An off-centre donor in a parabolic well and a parallel magnetic field

The confinement has ω_x = 0.25, and B = 0.5 lies along z. In effective atomic units and without spin, H = ½(p + A)² + 0.03125(x − 0.5)² − 1/r, with A = (0, ½x, 0). Enclose E, the lowest level with even parity under z → −z, in the 3D continuum.

Bounds, including intermediate ones, are rounded outwards (lower ones down, upper ones up). Gaps and percentages come from the printed numbers.

Expanded, H = H₀ − 1/r with H₀ = ½p² + (5/32)x² − 0.03125x + ½x p_y + 0.0078125. Its normal modes have Ω⁴ − 0.3125Ω² = 0, or Ω = 0 and 0.5590, and motion along z is free. So its spectrum in the sector starts at E₀ ≈ 0.2795.

By the diamagnetic inequality, 0.49(p + A)² − 1/r ≥ −0.5/0.98. The rest of H is at least 0.0183, so E ≥ −0.4920. Giving 0.095p² to the attraction puts its level n = 1 at −0.5/0.19. Then H₀ − 0.095p² has Ω⁴ − 0.253125Ω² = 0, or Ω = 0 and 0.5031; and a classical minimum of −0.11875, so it's at least 0.1328. Together, E ≥ −2.4988. From above, the trial function e^(−λr) with nℓ, m = 1s, 0 has ⟨H⟩ = 0.5λ² − λ + 0.0078125 + (5/32)/λ², and λ = 1.2 gives E ≤ −0.3636.

To prove E ≥ ε, show that H − ε has no negative eigenvalue. For a share t of the kinetic energy, write H − ε = [t(p² + λ²)/2 − 1/r] + W. The bracket is diagonal in the Sturmians, which are Coulomb functions with the common exponent λ and ⟨1/r⟩ = 1. Its entries are tλn − 1, with n = radial nodes + ℓ + 1, so only the first few are negative. If W ≥ 0, then W ≥ WP(PWP)⁻¹PW for any projector P (Aronszajn), and with P on a few Sturmians that leaves a finite matrix. For one function φ, with w = ⟨s, Wφ⟩ on each Sturmian s, the determinant changes sign, so that one negative eigenvalue is lifted, if ⟨φ, Wφ⟩ + Σw²/(tλn − 1) < 0. Sturmians left out of a table have w = 0.

Take t = 0.182, λ = 3.5 and ε = −0.96. Then H₀ − 0.091p² has Ω⁴ − 0.255625Ω² = 0, or Ω = 0 and 0.5056; and a classical minimum of −91/1440, so it's at least 0.18960. That is at least ε + tλ²/2 = 0.15475, so W ≥ 0. For the single Sturmian φ with nℓ, m = 1s, 0,
  Wφ = [2.863/r − 5.1571875 + (5/32)x² − 0.03125x + ½x p_y]φ.
The table has each operator's element between s and φ at λ = 1. By scaling, w is their sum with the weights −5.1571875/3.5 ≈ −1.4735, 0.15625/3.5³ ≈ 0.0036443, −0.03125/3.5² ≈ −0.0025510 and 0.5/3.5 ≈ 0.14286, plus 2.863 for s = φ.
s (nℓ, m) | overlap | x² | x | x p_y | w | tλn − 1 | w²/(tλn − 1)
1s, 0 | 1 | 1 | 0 | 0 | 1.393 | −0.363 | −5.346
2s, 0 | −√2/2 | −3√2/2 | 0 | 0 | 1.034 | 0.274 | 3.902
2p, 1 | 0 | 0 | −1 | 0 | 0.002551 | 0.274 | 2.4e-5
2p, −1 | 0 | 0 | 1 | 0 | −0.002551 | 0.274 | 2.4e-5
3s, 0 | 0 | √3 | 0 | 0 | 0.006312 | 0.911 | 4.4e-5
3p, 1 | 0 | 0 | 1/2 | 0 | −0.001276 | 0.911 | 1.8e-6
3p, −1 | 0 | 0 | −1/2 | 0 | 0.001276 | 0.911 | 1.8e-6
3d, 2 | 0 | 3/2 | 0 | 1/2 | 0.07690 | 0.911 | 0.0065
3d, 0 | 0 | −√6/2 | 0 | 0 | −0.004463 | 0.911 | 2.2e-5
3d, −2 | 0 | 3/2 | 0 | −1/2 | −0.06596 | 0.911 | 0.0048
4s, 0 | 0 | −1/2 | 0 | 0 | −0.001822 | 1.548 | 2.1e-6
4d, 2 | 0 | −√6/4 | 0 | 0 | −0.002232 | 1.548 | 3.2e-6
4d, 0 | 0 | 1/2 | 0 | 0 | 0.001822 | 1.548 | 2.1e-6
4d, −2 | 0 | −√6/4 | 0 | 0 | −0.002232 | 1.548 | 3.2e-6
The last column and ⟨φ, Wφ⟩ = 1.393 add up to −0.040 < 0. That lifts the bracket's only negative entry, so E ≥ −0.96.

A mixture φ = Σ c·s does better, at t = 0.17, λ = 3 and ε = −0.61. Then H₀ − 0.085p² has Ω⁴ − 0.259375Ω² = 0, or Ω = 0 and 0.50929; and a classical minimum of −17/480, so it's at least 0.21922. That covers ε + tλ²/2 = 0.155. With ⟨X⟩ for ⟨s, Xφ⟩ at λ = 3,
  w = ⟨s, Wφ⟩ = 2.49·n·c − 3.8821875⟨1⟩ + 0.15625⟨x²⟩ − 0.03125⟨x⟩ + 0.5⟨x p_y⟩.
s (nℓ, m) | c | ⟨1⟩ | ⟨x²⟩ | ⟨x⟩ | ⟨x p_y⟩ | w | tλn − 1 | w²/(tλn − 1)
1s, 0 | 20 | 8.3166 | 1.2907 | 0 | 0 | 17.715 | −0.49 | −640.45
2s, 0 | −7 | −9.3807 | −3.3862 | 0 | 0 | 1.0285 | 0.02 | 52.891
2p, 1 | 0 | 0 | 0 | −3.8721 | 0 | 0.12100 | 0.02 | 0.732
2p, −1 | 0 | 0 | 0 | 3.8721 | 0 | −0.12100 | 0.02 | 0.732
3s, 0 | 0 | 2.8577 | 3.8232 | 0 | 0 | −10.497 | 0.53 | 207.90
3p, 1 | 0 | 0 | 0 | 3.3110 | 0 | −0.10347 | 0.53 | 0.0202
3p, −1 | 0 | 0 | 0 | −3.3110 | 0 | 0.10347 | 0.53 | 0.0202
3d, 2 | 0 | 0 | 2.4860 | 0 | 4.9832 | 2.8800 | 0.53 | 15.650
3d, 0 | 0 | 0 | −2.0298 | 0 | 0 | −0.31716 | 0.53 | 0.190
3d, −2 | 0 | 0 | 2.4860 | 0 | −4.9832 | −2.1032 | 0.53 | 8.3461
4s, 0 | 0 | 0 | −2.0203 | 0 | 0 | −0.31567 | 1.04 | 0.0958
4p, 1 | 0 | 0 | 0 | −0.86958 | 0 | 0.027174 | 1.04 | 7.10e-4
4p, −1 | 0 | 0 | 0 | 0.86958 | 0 | −0.027174 | 1.04 | 7.10e-4
4d, 2 | 0 | 0 | −1.8008 | 0 | −2.0207 | −1.2917 | 1.04 | 1.60
4d, 0 | 0 | 0 | 1.4703 | 0 | 0 | 0.22973 | 1.04 | 0.0507
4d, −2 | 0 | 0 | −1.80076 | 0 | 2.02073 | 0.72900 | 1.04 | 0.511
5s, 0 | 0 | 0 | 0.40992 | 0 | 0 | 0.064050 | 1.55 | 0.00265
5d, 2 | 0 | 0 | 0.42005 | 0 | 0 | 0.065633 | 1.55 | 0.00278
5d, 0 | 0 | 0 | −0.34297 | 0 | 0 | −0.053589 | 1.55 | 0.00185
5d, −2 | 0 | 0 | 0.42005 | 0 | 0 | 0.065633 | 1.55 | 0.00278
Here Σ cw = 347.1 and the last column sums to −351.7. Their total is negative, so E ≥ −0.61.

Now P takes all Sturmians with n ≤ N. The upper bound is Rayleigh–Ritz's in the same shells, with its own λ, and both are checked in interval arithmetic.
N | functions | λ | t | lower | upper | gap/binding | seconds, given λ
1 | 1 | 3.5 | 0.182 | −0.95 | −0.363 | 0.84 | 0.02
2 | 4 | 2.8 | 0.186 | −0.57 | −0.371 | 0.28 | 0.02
3 | 10 | 2.8 | 0.17 | −0.468 | −0.4112 | 0.081 | 0.01
5 | 35 | 2.5 | 0.187 | −0.4241 | −0.41777 | 0.0091 | 0.03
7 | 84 | 2 | 0.19 | −0.41946 | −0.41860 | 0.0012 | 0.04
10 | 220 | 2.5 | 0.18 | −0.418792 | −0.418740 | 7.4e-5 | 0.2
14 | 560 | 2.5 | 0.18 | −0.4187527 | −0.4187513 | 2.0e-6 | 1
With E₀ ≈ 0.279508497, the binding energy obeys 0.6982597 ≤ E₀ − E ≤ 0.6982612, and relative gaps use its lower end. The earlier lower bounds fall short of the best upper one by 10% (diamagnetic inequality), 298% (shared kinetic energy), 78% (one-function projection) and 27% (mixture). For a host like ZnSe (mass 0.16, permittivity 9) the energy unit is 53.8 meV, so this level lies about 37.6 meV below E₀ at 37.1 T.

Perturbation theory from −1/2 adds 21/128 at first order, and −0.08748 (ℓ = 0), −0.002197 (ℓ = 1) and −221/1536 (ℓ = 2) at second order. Its total, −0.569, is below the best lower bound by 22% of the binding energy.

Keeping only the lowest angular momenta, at N = 10 and the same λ, with t searched afresh:
max ℓ | its weight in ψ at N = 14 (uncertified) | lower | upper
0 | 0.9623 | none found | −0.372
1 | 0.0018 | −0.512 | −0.373
2 | 0.0340 | −0.4265 | −0.4150
3 | 1.4e-4 | −0.4264 | −0.4152
4 | 0.0017 | −0.4199 | −0.41836

The best Ritz function's moments (uncertified), with the first trial's in brackets, are ⟨1/r⟩ ≈ 1.10 (1.20), ⟨x²⟩ ≈ 0.658 (0.694), ⟨y²⟩ ≈ 0.740 (0.694), ⟨z²⟩ ≈ 0.847 (0.694), ⟨x⟩ ≈ 0.0648 (0) and ⟨L_z⟩ ≈ 0.0179 (0).

Other levels, bounded the same way:
sector | level | lower | upper | level − E ≥ | ≤
odd in z | 1 | 0.0657 | 0.0685 | 0.4844 | 0.4873

The sector's lowest level of H + gx is concave in g, and its slope is the mean ⟨x⟩. So the chords between lower bounds at ±g and E ≤ −0.4187513 enclose that mean.
g | lower at g | lower at −g | mean ≥ | ≤
0.009 | −0.4182537 | −0.4194215 | 0.055 | 0.075
0.0009 | −0.4186951 | −0.4188119 | 0.0624 | 0.0674
0.00009 | −0.4187468 | −0.4187585 | 0.050 | 0.080